Relaxation rate of a kinetically constrained three-state chain

In equilibrium the sites of an infinite chain independently hold 0, 1 or 2, with probabilities 1/2, 1/4 and 1/4. Site i is redrawn at rate 1 in the surroundings 0·0, 0·1, 0·2, 1·0, 1·1, 1·2, 2·1 and at rate 2 in the surroundings 2·2 (the dot is site i), and is frozen otherwise. Bound the generator's gap Δ.

All bounds are rounded outwards (lower ones down, upper ones up). The percentage width comes from the printed bounds, as does the percentage after “at least”, which is rounded down.

Minus the generator is H = Σhᵢ, where hᵢ = g(1 − average over site i), and the rate g depends on the context, which is written with a dot for that site. A site with 1 on its right is always mobile, so that string can spread to free any site, and only constants are invariant.

On 2 free sites (in parentheses) between fixed ones, the slowest blocks of H are
2(00,01,02,10,11,12,21,22)0: [[2,−1,−1,0,0,0,0,0], [−2,5,−1,0,−1,0,−1,0], [−2,−1,7,0,0,−2,0,−2], [0,0,0,2,−1,−1,0,0], [0,−2,0,−2,6,−1,−1,0], [0,0,−4,−2,−1,9,0,−2], [0,−2,0,0,−1,0,3,0], [0,0,−4,0,0,−2,0,6]]/4, characteristic polynomial x(4x − 3)(4x³ − 17x² + 21x − 7)(4x³ − 20x² + 27x − 7), eigenvalues 0, 0.338, 0.538, 3/4, 1.42, …
2(00,01,02,10,11,12,20,21,22)1: [[2,−1,−1,0,0,0,0,0,0], [−2,5,−1,0,−1,0,0,−1,0], [−2,−1,7,0,0,−2,0,0,−2], [0,0,0,2,−1,−1,0,0,0], [0,−2,0,−2,6,−1,0,−1,0], [0,0,−4,−2,−1,9,0,0,−2], [0,0,0,0,0,0,2,−1,−1], [0,−2,0,0,−1,0,−2,6,−1], [0,0,−4,0,0,−2,−2,−1,9]]/4, characteristic polynomial x(x − 1)²(4x³ − 20x² + 27x − 7)², eigenvalues 0, 0.338 (×2), 1 (×2), 1.82 (×2), 2.84 (×2)

A short certificate, checked exactly, is M = 0.4{h₁,h₂} + 0.6{h₂,h₃} + {h₁,h₃} + ΣᵢΣ_P aᵢ(P) g(P) Pᵢ ≥ 0, where h = Σg(P) P, with one projector P for each context:
context | g | a₁, a₂, a₃ | g − Σa
0·0 | 1 | 0, 0.4, 0.39 | 0.21
0·1 | 1 | 0.1, 0.3, 0.39 | 0.21
0·2 | 1 | 0.22, 0.19, 0.38 | 0.21
1·0 | 1 | −0.03, 0.36, 0.46 | 0.21
1·1 | 1 | 0.2, 0.2, 0.39 | 0.21
1·2 | 1 | 0.25, 0.25, 0.29 | 0.21
2·1 | 1 | 0.45, 0.6, −0.26 | 0.21
2·2 | 2 | 0.5, 1.35, −0.06 | 0.21
The anticommutators have total weight 1 at each distance up to 2, as in H², and farther terms commute and have products ≥ 0. So the translates of M add up to at most H² − 0.21H, and Δ ≥ 0.21.

Upper bounds. A test function Σₓe^(ikx)uₓ gives Δ ≤ f/S, its Dirichlet form over its variance, per site. Below, [w] is 1 where the string w occurs and 0 elsewhere. For u = [20] at k = π, f sums probability × rate × |change|² over one direction of each move that contributes: 0(2→0)0 1/16 × 1/2 × 1; 0(2→1)0 1/16 × 1/4 × 1; 1(2→0)0 1/32 × 1/2 × 1; 1(2→1)0 1/32 × 1/4 × 1; 2(1→0)1 1/64 × 1/2 × 1; 2(1→0)2 1/64 × 1 × 1; 2(2→0)1 1/64 × 1/2 × 1; 2(2→0)2 1/64 × 1 × 1. S is the Fourier sum of the covariances at all distances. The best few distinct bounds from each length of string, with k the best multiple of π/2 or π/3 for each u:
u | mean | covariance at distance 0, 1, … | k | S | f | Δ ≤
[0] | 1/2 | 1/4 | 0 | 1/4 | 15/64 | 15/16
[00] | 1/4 | 3/16, 1/16 | 0 | 5/16 | 11/32 | 11/10
[20] | 1/8 | 7/64, −1/64 | π | 9/64 | 15/128 | 5/6
[200] | 1/16 | 15/256, −1/256, −1/256 | π | 15/256 | 15/256 | 1
[210] | 1/32 | 31/1024, −1/1024, −1/1024 | π | 31/1024 | 19/512 | 38/31
Optimizing u on 1, 2, 3, 4, 5 sites (2, 6, 18, 54, 162 parameters, 0.1 s) gives Δ ≤ 15/16, 0.730, 0.553, 0.5333, 0.5325 at k = 0, π, π, π, π.

Lower bounds. Let εₘ be the least nonzero level of m consecutive terms with the worst fixed boundary. Terms more than 1 apart commute, so their products are ≥ 0, and ‖h‖ ≤ 2. Squaring the block and adding its translates, as Knabe did, then gives Δ ≥ (mεₘ − 2)/(m − 1), which no length below makes positive. More flexibly, a semidefinite program makes Σᵢⱼhᵢhⱼ/(m − |i − j|) − γΣhᵢ/m + Y⊗1 − 1⊗Y ≥ 0 on the block, where Y acts on the excited states of m − 1 terms, within each class of strings that they connect. Over all translates Y cancels and only distant products are missing, so H² ≥ γH and Δ ≥ γ.
m | largest matrix | εₘ ≥ | that boundary | unknowns in Y | γ | seconds
2 | 9 | 0.3382 | 2…0 | 24 | fails (≈ −0.19) | 0.02
3 | 27 | 0.1725 | 2…0 | 316 | 0.445 | 0.1
4 | 81 | 0.1893 | 2…0 | 3159 | 0.5306 | 6
5 | 243 | 0.1909 | 2…0 | – | not run | 0.2

What mattered at m = 3. Each version of that inequality is limited by a worst block state (uncertified), whose products at distance 0, 1, … add up to about the best γ, in units of its energy. With Y = 0 it has 27, 49, 24% of its energy on successive terms, whereas Y forces equal shares.
version | % of its energy in the leading contexts | products by distance | γ
Y = 0 | 2·1: 33, 2·2: 32, 0·0: 22, 1·0: 6, the rest: 7 | 1.325, −1.726, 0.039 | none
no products beyond distance 1 | 0·0: 20, 2·2: 20, 2·1: 19, 0·2: 14, the rest: 27 | 1.196, −0.985 | 0.211
full | 0·0: 30, 1·0: 20, 0·2: 15, 2·1: 12, the rest: 23 | 1.095, −0.765, 0.116 | 0.445

So 0.5306 ≤ Δ ≤ 0.5325, a width of 0.36% of the upper bound. The level ε₅ ≤ 0.1910, with 21, 47, 31, 1, <1% of its energy on successive terms, lies at least 64% below Δ: the ends put it inside the bulk gap.